A one-dimensional cluster A₂B with contact forces

The real line holds two bosons A of mass 9 and one particle B of mass 1. H = Σpᵢ²/2mᵢ + Σgᵢⱼδ(xᵢ − xⱼ) over three pairs (ħ = 1), where g(AA) = −1 and g(AB) = −1. Is A₂B stable, and where is the bottom E of its spectrum?

Decimal bounds, including those on the margin of stability, are rounded outwards (lower ones down, upper ones up). Percentages come from the printed bounds.

A pair of reduced mass μ has the cusp exp(−κ|x|), with κ = −μg: κ(AA) = 1 × 9/2 = 9/2 and κ(AB) = 1 × 9/10 = 9/10. So A₂ is bound at −½ × 9/2 × 1 = −9/4 and AB is bound at −½ × 9/10 × 1 = −9/20.

Hall–Post: the internal kinetic energy is the sum of the pairs' relative ones with weights (mᵢ + mⱼ)/19, and each weight divides that pair's energy. That gives E ≥ −(9/4)/(18/19) − 2 × (9/20)/(10/19) = −817/200 = −4.0850.

Barta: E is at least the least Hψ/ψ of any positive ψ. The product ψ of the three cusps cancels every δ, and decays in each gap at the rate a = Σκ of the pairs spanning it. With vᵢ = −∂ᵢ ln ψ/mᵢ, the two orderings up to reflection have
ordering | a | v | Hψ/ψ = −Σ½mv² | probability
AAB | 27/5, 9/5 | −3/5, 2/5, 9/5 | −81/50 − 18/25 − 81/50 = −99/25 | 6/7
ABA | 27/5, 27/5 | −3/5, 0, 3/5 | −81/50 − 81/50 = −81/25 | 1/7
The least value, in AAB, proves E ≥ −99/25 = −3.9600. The probabilities go as 1/Πa, halved for ABA with no separate mirror image, and averaging gives E ≤ −27/7 ≤ −3.8571.

The v need not be a gradient. Squaring ∂ᵢ + mᵢvᵢ proves E ≥ −max Σ½mv² whenever the separation speeds of two neighbours, before and after their exchange, add up to at least −2g: 2 for AA and 2 for AB. The optimum rounds to this, with v reversed and negated in mirror images.
ordering | v | Σ½mv²
AAB | −0.6, 0.4, 1.74 | 3.8538
ABA | −0.66, 0, 0.66 | 3.9204
In AAB, for instance, AA has 2 × 1 = 2 and AB has 1.34 + 0.66 = 2 with ABA. Hence E ≥ −3.9204.

For an upper bound, let the rate in a gap depend freely on the two groups that it separates: a = 5.5 for A–AB and 1.8 for B–A₂.
ordering | probability | v | Σ½mv² | contacts Σga
AAB | 0.8594 | −11/18, 37/90, 1.8 | 4.061 | −5.5 − 1.8 = −7.3
ABA | 0.1406 | −11/18, 0, 11/18 | 3.361 | −5.5 − 5.5 = −11
The unrounded entries give E ≤ −3.8576, and sums of 3, 8 and 24 such functions, with identical particles told apart and then symmetrized, give −3.8590, −3.8594 and −3.8595 (0.39 s).

Against E ≤ −3.8595, relative gaps are 5.8% for Hall–Post, 2.6% for Barta and 0.073% for the unrounded v, whose bound is −3.8623 (5 ms). Uncertified, the optimum's multipliers (and the trial state) give probability 0.871 (0.864) to AAB and 0.129 (0.136) to ABA, while ⟨δ⟩ is 4.68 (4.69) for AA and 1.52 (1.51) for AB.

Thresholds are −9/4 for B + A₂ and −9/20 for A + AB. So A₂B is stable, by at least 1.6095 and at most 1.6123, against B + A₂.